Li²⁺ in a spherical cavity with a screening cloud: hypervirial bounds

In atomic units, H = −½∇² − 3/r + 1.5 − 0.125r² acts in the 3D continuum region r < 2, with ψ = 0 at r = 2. The terms after the first two are the potential of a uniform cloud of charge −2 that fills the ball. Use moments of the density to locate E, the second level with ℓ = 2, and its force on the wall at r = R = 2, meaning −∂E/∂R at fixed potential. Levels are counted within that sector.

Bounds, including intermediate ones, are rounded outwards (lower ones down, upper ones up). Gaps come from the printed numbers.

With r = 2x and e = 8E, u = r × (radial function) obeys −u″ + Qu = eu, where Q = 6/x² − 12/x + 12 − 4x². Let ∫u² dx = 1 and w = u′(1)². For g(0) = 0, the commutator with g∂ + ∂g gives ⟨Dg⟩ = g(1)w, where Dg = ½g‴ + 2(e − Q)g′ − Q′g. So
  g = x: w = 2e + 12⟨1/x⟩ − 24 + 16⟨x²⟩
  g = x²: w = 4e⟨x⟩ − 12⟨1/x⟩ + 36 − 48⟨x⟩ + 24⟨x³⟩
  g = x³: w = 6e⟨x²⟩ − 21 + 60⟨x⟩ − 72⟨x²⟩ + 32⟨x⁴⟩
  g = x⁴: w = 8e⟨x³⟩ − 24⟨x⟩ + 84⟨x²⟩ − 96⟨x³⟩ + 40⟨x⁵⟩
  g = x⁵: w = 10e⟨x⁴⟩ − 18⟨x²⟩ + 108⟨x³⟩ − 120⟨x⁴⟩ + 48⟨x⁶⟩
  g = x⁶: w = 12e⟨x⁵⟩ + 132⟨x⁴⟩ − 144⟨x⁵⟩ + 56⟨x⁷⟩
  g = x⁷: w = 14e⟨x⁶⟩ + 33⟨x⁴⟩ + 156⟨x⁵⟩ − 168⟨x⁶⟩ + 64⟨x⁸⟩
  g = x⁸: w = 16e⟨x⁷⟩ + 84⟨x⁵⟩ + 180⟨x⁶⟩ − 192⟨x⁷⟩ + 72⟨x⁹⟩
If Dg > 0 inside and g(1) ≤ 0, the two sides have opposite signs, so no level has that e. Dg is linear in e, so checking two energies excludes all between. The windows below are placed knowing the levels, from local-energy bounds.

g = x − 18x² + 159x³ − 737x⁴ + 1748x⁵ − 2152x⁶ + 1314x⁷ − 315x⁸ has g(1) = 0 and
  x·Dg = e(2x − 72x² + 954x³ − 5896x⁴ + 17480x⁵ − 25824x⁶ + 18396x⁷ − 5040x⁸) + 228 − 4011x + 28092x² − 104804x³ + 259104x⁴ − 445374x⁵ + 458932x⁶ − 193548x⁷ − 60032x⁸ + 84096x⁹ − 22680x¹⁰.
At e = 35 that is 228 − 3941x + 25572x² − 71414x³ + 52744x⁴ + 166426x⁵ − 444908x⁶ + 450312x⁷ − 236432x⁸ + 84096x⁹ − 22680x¹⁰, which stays above 2.9 on 0 < x < 1, coming closest near x = 1.
At e = 44 that is 228 − 3923x + 24924x² − 62828x³ − 320x⁴ + 323746x⁵ − 677324x⁶ + 615876x⁷ − 281792x⁸ + 84096x⁹ − 22680x¹⁰, which stays above 2.3 on 0 < x < 1, coming closest near x = 0.40.
This excludes 35 ≤ e ≤ 44.

g = 7x − 108x² + 759x³ − 2817x⁴ + 5723x⁵ − 6370x⁶ + 3642x⁷ − 836x⁸ has g(1) = 0 and
  x·Dg = e(14x − 432x² + 4554x³ − 22536x⁴ + 57230x⁵ − 76440x⁶ + 50988x⁷ − 13376x⁸) + 1380 − 19995x + 118332x² − 394178x³ + 885924x⁴ − 1383126x⁵ + 1302528x⁶ − 487632x⁷ − 196208x⁸ + 233088x⁹ − 60192x¹⁰.
At e = 48 that is 1380 − 19323x + 97596x² − 175586x³ − 195804x⁴ + 1363914x⁵ − 2366592x⁶ + 1959792x⁷ − 838256x⁸ + 233088x⁹ − 60192x¹⁰, which stays above 2 on 0 < x < 1, coming closest near x = 0.24.
At e = 51 that is 1380 − 19281x + 96300x² − 161924x³ − 263412x⁴ + 1535604x⁵ − 2595912x⁶ + 2112756x⁷ − 878384x⁸ + 233088x⁹ − 60192x¹⁰, which stays above 0.71 on 0 < x < 1, coming closest near x = 0.43.
This excludes 48 ≤ e ≤ 51.

Local-energy bounds show that the second level is the only one between e = 51 and 101, with the next Δ ≈ 65.9 higher. For each degree of g, linear programs extend chains of excluded windows inwards from those two values until the steps become small, each aimed part of the way to the known level and checked exactly. On what is left, any g with g(1) = 1 puts w between the extremes of Dg.
degree | new windows | e ≥ | e ≤ | gap/Δ | w ≥ | w ≤ | seconds
4 | 0 | 51 | 101 | 0.76 | – | – | 0.05
6 | 0 | 51 | 101 | 0.76 | – | – | 0.07
8 | 1 | 51 | 101 | 0.76 | – | – | 0.1
10 | 5 | 62 | 101 | 0.59 | – | – | 0.2
12 | 12 | 67.2 | 70.4 | 0.049 | 141.7 | 148.2 | 0.5
14 | 10 | 68.12 | 68.44 | 0.0049 | 143.64 | 144.28 | 0.6
16 | 12 | 68.258 | 68.280 | 3.3e-4 | 143.918 | 143.963 | 0.8
The best of these give 8.5322 ≤ E ≤ 8.5350, and the force w/(2R³) = w/16 lies between 8.9948 and 8.9977.

The eigenfunction has e ≈ 68.3, ⟨1/x⟩ ≈ 2.125, ⟨x⟩ ≈ 0.5645 and ⟨x²⟩ ≈ 0.3688 (uncertified), so the first relation reads w ≈ 136.6 + 25.5 − 24.0 + 5.9 ≈ 144.